Glauber dynamics of the Ising antiferromagnet on the square bilayer

Every site of the square bilayer (each site has 4 in-plane bonds and 1 interlayer bond) has a spin + or −. A configuration's weight has a factor 4/5 per in-plane bond with equal spins and 2/5 per interlayer bond with equal spins. At rate 1 each site is redrawn given the rest. Bound the generator's least nonzero decay rate Δ, for all large periodic systems whose sides are multiples of 6 cells.

All bounds and ranges are rounded outwards (lower limits down, upper ones up). The percentage width comes from the printed bounds.

Dobrushin's bound. A one-site difference between two coupled copies heals at rate 1. It spreads to a neighbour no faster than its influence, the total variation by which it changes that neighbour's law. So Δ ≥ 1 − Σ influence. Throughout, outside neighbours are treated as independent, even if shared or adjacent, which only adds cases. A site's law, as one neighbour (the partner) changes, with one row for each value of its odds:
other neighbours | odds +:− without the partner | P(+) if the partner is +, − | influence (decimals rounded up)
in-plane bond:
in-plane +++, interlayer + | 128:625 | 512/3637, 32/157 | 0.0631
in-plane +++, interlayer − | 32:25 | 128/253, 8/13 | 360/3289
in-plane ++−, interlayer + | 8:25 | 32/157, 2/7 | 90/1099
in-plane ++−, interlayer − | 2:1 | 8/13, 5/7 | 9/91
in-plane +−−, interlayer + | 1:2 | 2/7, 5/13 | 9/91
in-plane +−−, interlayer − | 25:8 | 5/7, 125/157 | 90/1099
in-plane −−−, interlayer + | 25:32 | 5/13, 125/253 | 360/3289
in-plane −−−, interlayer − | 625:128 | 125/157, 3125/3637 | 0.0631
interlayer bond:
in-plane ++++ | 256:625 | 512/3637, 128/253 | 0.3652
in-plane +++− | 16:25 | 32/157, 8/13 | 840/2041
in-plane ++−− | 1:1 | 2/7, 5/7 | 3/7
in-plane +−−− | 25:16 | 5/13, 125/157 | 840/2041
in-plane −−−− | 625:256 | 125/253, 3125/3637 | 0.3652
With the largest influences rounded up, 1 − (4·0.1095 + 1·3/7) gives Δ ≥ 0.133.

Pairs. Minus the generator is a sum H of projectors hₓ = 1 − (conditional average over site x), which commute unless adjacent, so H² ≥ H + Σ{h,h′} over bonds. Also {h,h′} ≥ −c(h + h′), with c the two sites' maximal correlation given the rest. The largest distinct values:
bond | their odds without each other | joint weights | c²
in-plane | 32:25, 32:25 | [[1024,1000], [1000,625]] | 360000²/(2024·1625·2024·1625) = 0.01198
interlayer | 1:1, 1:1 | [[2,5], [5,2]] | 21²/(7·7·7·7) = 9/49
So the largest c on each bond equals the largest influence, and this gains nothing on Dobrushin.

The coefficient of h may depend on the other sites, which h leaves alone. An exact check shows {h,h′} + ah + a′h′ ≥ 0 with these a, listed by the site's odds without its partner, for partner +, −:
in-plane bond: 128:625 → 0.066, 0.063; 625:128 → 0.063, 0.066; 32:25 → 0.117, 0.106; 8:25 → 0.085, 0.082; 25:8 → 0.082, 0.085; 25:32 → 0.106, 0.117; 2:1 → 0.101, 0.099; 1:2 → 0.099, 0.101
interlayer bond: 256:625 → 0.524, 0.321; 625:256 → 0.321, 0.524; 16:25 → 0.472, 0.38; 25:16 → 0.38, 0.472; 1:1 → 0.429, 0.429
Over its bonds, a site's a add up, for example, to 0.063 + 3·0.085 + 0.472 = 0.79 amid in-plane +++−, interlayer +; 2·0.082 + 2·0.099 + 0.429 = 0.791 amid in-plane ++−−, interlayer +; 4·0.117 + 0.321 = 0.789 amid in-plane ++++, interlayer −; 0.106 + 3·0.101 + 0.38 = 0.789 amid in-plane +++−, interlayer −; 2·0.082 + 2·0.099 + 0.429 = 0.791 amid in-plane ++−−, interlayer −; 0.106 + 3·0.101 + 0.38 = 0.789 amid in-plane +−−−, interlayer +; 0.063 + 3·0.085 + 0.472 = 0.79 amid in-plane +−−−, interlayer −. The largest possible sum is 0.791, so Δ ≥ 0.209.

Clusters. A semidefinite program shares the products in H² among the bonds and the connected sets of k sites, so that each set's Σb{h,h′} + Σah is ≥ 0 for every boundary. Then Δ ≥ 1 − Σa, summed over the sets that contain a site.
k | shapes | boundary cases | Δ ≥ (each a constant) | Δ ≥ (each a depends on the neighbours) | unknowns in the latter | seconds
2 | 2 | 51 | 0.133 | 0.213 | 26 | 0.05
3 | 2 | 427 | 0.178 | 0.221 | 107 | 0.7
4 | 7 | 4042 | 0.215 | 0.229 | 299 | 48
Without the positive products of non-neighbours, k = 4 gives 0.227.

Upper bound. Δ ≤ ⟨H²⟩/⟨H⟩ for any test function. Take Σεₓuₓ, with u = 1, −1 on +, − and ε alternating in sign. With dₓ = hₓuₓ, the ratio is 1 + 2Σ_bonds Re(ε*ε′)⟨dd′⟩/Σ_sites |ε|²⟨d²⟩. Each average lies between its extremes over all boundary conditions of a surrounding patch:
patch | ⟨d²⟩ | ⟨dd′⟩ in-plane | ⟨dd′⟩ interlayer | Δ ≤
10 sites (0.02 s) | 0.711 to 0.799 | 0.0565 to 0.0743 | 0.294 to 0.324 | 0.350
14 sites (0.04 s) | 0.741 to 0.775 | 0.0608 to 0.0706 | 0.302 to 0.321 | 0.297
20 sites (0.7 s) | 0.751 to 0.772 | 0.0644 to 0.0674 | 0.309 to 0.318 | 0.267
Per cell, the last is 1 + (−8·0.0644 − 2·0.309)/(2·0.772). So 0.229 ≤ Δ ≤ 0.267, a width of 14% of the upper bound.